When do the charges 2 and −3 bind the state (0,1,0)?

An electron in ℝ³ has H = −½Δ − 2/r_A + 3/r_B in atomic units, with A and B fixed R apart. In ξ = (r_A+r_B)/R and η = (r_B−r_A)/R, that state has axial angular momentum m = 0, no node in ξ and one node in η. We enclose the critical distance R* beyond which its energy E is negative.

Bounds are rounded outwards (lower ones down, upper ones up). Gaps and percentages come from the printed bounds, and the last table's shares are rounded down.

Far apart it is A's n = 2 parabolic state with n₁ = 0 and n₂ = 1, and E ≈ −1/2 + 3/R + 9/(2R²), whose first two terms cancel at R = 6. By scaling, a level once bound stays so as R grows. At zero energy, 2r_Ar_B·H splits into X = −∂(ξ²−1)∂ + Rξ and Y = −∂(1−η²)∂ − 5Rη. The state is bound exactly when X's lowest eigenvalue α and Y's second β have α + β < 0.
Put κ² = 2R and x = κ(ξ−1). Expand in Laguerre functions, f = e^(−x/2) Σ cₖLₖ(x). X is the diagonal κ(2k+1) + κ²/2 + ¼, plus D†D with D = x d/dx + ½. D†D is a sum of squares, Σ ¼[k·cₖ₋₁ − (k+1)cₖ₊₁]². On series Σ (2l+1)uₗPₗ(η) of Legendre polynomials, Y has the form Σ [(2l+1)(l²+l−5R)uₗ² + 5R(l+1)(uₗ−uₗ₊₁)²]. Dropping squares lowers every eigenvalue, setting coefficients to zero raises it, and the negative pivots of Gaussian elimination count a form's negative eigenvalues. Forms are shown rounded, but their pivots come from the exact ones.

Take κ = 3.6, so R = 6.48, and drop the squares that reach k ≥ 3 or l ≥ 9. X − 10 leaves a tail ≥ 21.9 and
0.33c₀² + 7.53c₁² + 14.73c₂² + 0.25c₁² + 0.25(c₀ − 2c₂)²,
with the pivots 0.580 (c₀), 7.78 (c₁), 15.3 (c₂), so α ≥ 10. Y + 10 leaves a tail ≥ 67.6 and this matrix:
l | diagonal | to l+1 | pivot
0 | 10 | −32.4 | 10.0
1 | 36 | −64.8 | −69.0
2 | 80 | −97.2 | 141
3 | 154 | −129.6 | 86.9
4 | 270 | −162 | 76.8
5 | 440 | −194.4 | 98.3
6 | 676 | −226.8 | 291
7 | 990 | −259.2 | 813
8 | 1102 | – | 1020
With one negative pivot, β ≥ −10, so R* ≥ 6.48.

Take κ = 3.8, so R = 7.22, and zero the coefficients with k ≥ 3 or l ≥ 9. X − 12 leaves the form
−0.73c₀² + 6.87c₁² + 14.47c₂² + 0.25c₁² + 0.25(c₀ − 2c₂)² + 0.25(2c₁)² + 0.25(3c₂)²,
with the pivots −0.480 (c₀), 8.12 (c₁), 18.2 (c₂), so α < 12. Y + 12 leaves this matrix:
l | diagonal | to l+1 | pivot
0 | 12 | −36.1 | 12.0
1 | 42 | −72.2 | −66.6
2 | 90 | −108.3 | 168
3 | 168 | −144.4 | 98.3
4 | 288 | −180.5 | 75.9
5 | 462 | −216.6 | 32.6
6 | 702 | −252.7 | −737
7 | 1020 | −288.8 | 1107
8 | 1428 | – | 1353
With 2 negative pivots, β < −12, so R* < 7.22.

With R tuned, longer cuts close in on R*:
Laguerre terms | Legendre terms | R* ≥ | R* < | gap/R* | time
2 | 3 | 3.74 | none | – | 6 ms
2 | 5 | 5.49 | 7.94 | 36% | 7 ms
2 | 7 | 6.68 | 6.89 | 3.1% | 8 ms
3 | 9 | 6.8673 | 6.8687 | 0.020% | 10 ms
4 | 11 | 6.8675 | 6.8686 | 0.016% | 10 ms
6 | 11 | 6.868462 | 6.868481 | 0.00028% | 20 ms
9 | 11 | 6.86847850 | 6.86847868 | 2.6×10⁻⁶% | 20 ms
The estimate 6 was 13% too small.

Past 6.87, separation at E < 0 encloses the energy:
R | E | share of −1/2, at least | large-R series
7.6 | [−0.0461, −0.0460] | 9.2% | −0.0274
8.9 | [−0.114, −0.113] | 22% | −0.106
11 | [−0.193, −0.192] | 38% | −0.190
14 | [−0.264, −0.263] | 52% | −0.263
21 | [−0.347, −0.346] | 69% | −0.347
34 | [−0.408, −0.407] | 81% | −0.408